Barta bounds for the even (2,3) level of charges 3 and 2 in a plane at R = 2

An electron in ℝ² has H = −½Δ − 3/r_A − 2/r_B in atomic units, with A and B fixed 2 apart. With ξ = (r_A+r_B)/2 and η = (r_B−r_A)/2, the even (2,3) state is f(ξ)g(η), where f has 2 nodes and g has 3 nodes. We enclose its energy E without any integral.

Bounds are rounded outwards (lower ones down, upper ones up). Gaps come from the printed bounds.

For E = −(1/2)p², 2r_Ar_B(H−E) acts on fg as the sum of
X = −(ξ²−1)∂² − ξ∂ + p²(ξ²−1) − 10ξ and Y = −(1−η²)∂² + η∂ + p²(1−η²) − 2η.
X's third eigenvalue α and Y's fourth β grow with p and cancel at this level, so α + β ≥ 0 at some p proves E ≥ −(1/2)p². Barta's inequality, applied between the nodes, keeps them within the ranges of Xf/f and Yg/g for trial functions with the right numbers of nodes. These ratios have poles unless Xf and Yg vanish at the nodes.

From below, take p = 1.01, t = (ξ−1)/(ξ+1) in [0,1), and f = (ξ+1)^(4.451) e^(−1.01ξ)h(t). Then Xf/f has the term (2.02×4.951 − 10)ξ ≥ 0.00102, and the rest is −11.2165 − 17.5859t − [t(1−t)²h″ + (0.5 + 2.862t − 7.402t²)h′]/h. Put h = (t−0.318)(t−0.6346)exp(∫v dt) with v ≈ 1.0810 − 0.4998t, which makes Xf vanish at 0.318 and 0.6346. That makes the rest
−9.3968 − 1.1076t + 4.4799t² − 4.7802t³ + 1.5803t⁴ − 0.2498t⁵,
whose turning and end values are −9.3968 at t = 0, −9.4779 at 0.16, −9.2792 at 0.70 and −9.4743 at 1. Adding the ξ term's 0.00102, α ≥ −9.477.
Put g = (η+0.841)(η−0.116)(η−0.895)exp(∫v dη) with v = ℓ + (η+0.841)(η−0.116)(η−0.895)(−0.001), where ℓ ≈ 0.2839 + 0.1180η − 0.0003η² has the least degree that makes Yg vanish at −0.841, 0.116 and 0.895. Then Yg/g = 1.0201 − 2η − 1.0201η² − (1−η²)(0.1993 + 0.0672η + 0.0111η² − 0.0006η³ − 0.0002η⁴ + (2×10⁻⁷)η⁵ + (1×10⁻⁶)η⁶) + η(0.2838 + 0.1188η − (8×10⁻⁵)η² − 0.001η³) − (−8.7461 − 1.7434η − 0.7155η² + 0.0008η³ + 0.006η⁴), the last bracket coming from differentiating the factor (η+0.841)(η−0.116)(η−0.895). That is
9.5669 − 0.0400η + 0.0024η² + 0.0669η³ + 0.0043η⁴ − 0.0006η⁵ − 0.0002η⁶ + (2×10⁻⁷)η⁷ + (1×10⁻⁶)η⁸,
whose turning and end values are 9.5471 at η = −1, 9.5796 at −0.47, 9.5556 at 0.43 and 9.5997 at 1. So β ≥ 9.547, α + β ≥ 0.07, and E ≥ −(1/2)(1.01)² ≥ −0.5101. Here and below, coefficients are shown rounded, but each step and value uses the exact ones.

From above, take p = 0.996, and f = (ξ+1)^(4.52) e^(−0.996ξ)h(t). Then Xf/f has the term (1.992×5.02 − 10)ξ ≤ −0.00016, and the rest is −11.2638 − 18.1704t − [t(1−t)²h″ + (0.5 + 3.056t − 7.54t²)h′]/h. Put h = (t−0.33544)(t−0.64359)exp(∫v dt) with v ≈ 1.1707 − 0.6244t, which makes Xf vanish at 0.33544 and 0.64359. That makes the rest
−9.5817 − 1.3184t + 5.2339t² − 6.2706t³ + 2.2419t⁴ − 0.3899t⁵,
whose turning and end values are −9.5817 at t = 0, −9.6838 at 0.18, −9.5808 at 0.57 and −10.0849 at 1. Adding the ξ term's −0.00016, α ≤ −9.580.
Put g = (η+0.8411)(η−0.1157)(η−0.8946)exp(∫v dη) with v = ℓ + (η+0.8411)(η−0.1157)(η−0.8946)(−0.0009), where ℓ ≈ 0.2843 + 0.1134η − 0.0073η² has the least degree that makes Yg vanish at −0.8411, 0.1157 and 0.8946. Then Yg/g = 0.9920 − 2η − 0.9920η² − (1−η²)(0.1949 + 0.0506η + 0.0063η² − 0.0021η³ − 0.0002η⁴ + (1×10⁻⁵)η⁵ + (8×10⁻⁷)η⁶) + η(0.2842 + 0.1141η − 0.0071η² − 0.0009η³) − (−8.7601 − 1.7652η − 0.6849η² + 0.0431η³ + 0.0054η⁴)
= 9.5572 − 0.0011η − 0.0044η² + 0.0025η³ + 0.0001η⁴ − 0.0022η⁵ − 0.0002η⁶ + (1×10⁻⁵)η⁷ + (8×10⁻⁷)η⁸,
whose turning and end values are 9.5535 at η = −1, 9.5572 at −0.11 and 9.5520 at 1. So β ≤ 9.558, α + β ≤ −0.022, and E ≤ −(1/2)(0.996)² ≤ −0.4960.

At p = 1.01, α's floor −9.477 becomes −9.95 with the node 0.318 at 0.308, −11.15 with the node 0.318 at 0.328, −15.87 with the node 0.6346 at 0.6246 and −10.78 with the node 0.6346 at 0.6446. At p = 1.01, β's floor 9.547 becomes 7.67 with the node −0.841 at −0.891, 7.39 with the node −0.841 at −0.791, 8.57 with the node 0.116 at 0.066, 8.63 with the node 0.116 at 0.166, 5.33 with the node 0.895 at 0.845, 3.83 with the node 0.895 at 0.945 and 9.547 without the coefficient −0.001. Without (ξ+1)^(4.451), Xf/f would fall like −8.99ξ and give no bound.

Tuning p, the nodes and the polynomials in the two exponents, of the listed degrees in t and η, gives these bounds on E. It starts from a fit to the finite-difference results below. The slack is how far the floors lie under α and β at the true p.
degrees | lower | upper | gap/(−E) | slack under α, β | time
2, 3 | −0.5051 | −0.4975 | 1.5% | 0.09, 0.001 | 0.2 s
2, 4 | −0.5050 | −0.4976 | 1.5% | 0.09, 0.0002 | 0.2 s
3, 5 | −0.5007 | −0.4993 | 0.28% | 0.007, <10⁻⁶ | 0.2 s
3, 6 | −0.5007 | −0.4993 | 0.28% | 0.007, <10⁻⁶ | 0.2 s
4, 7 | −0.50042 | −0.50020 | 0.044% | 0.002, <10⁻⁶ | 0.2 s
5, 9 | −0.500305 | −0.500265 | 0.0080% | 0.0003, <10⁻⁶ | 0.2 s
6, 11 | −0.5002948 | −0.5002880 | 0.0014% | 9×10⁻⁵, <10⁻⁶ | 0.4 s

Finite differences, uncertified, give E ≈ −0.500290 and α = −β ≈ −9.559, with f vanishing at t ≈ 0.329 and 0.641 and g vanishing at η ≈ −0.841, 0.116 and 0.895.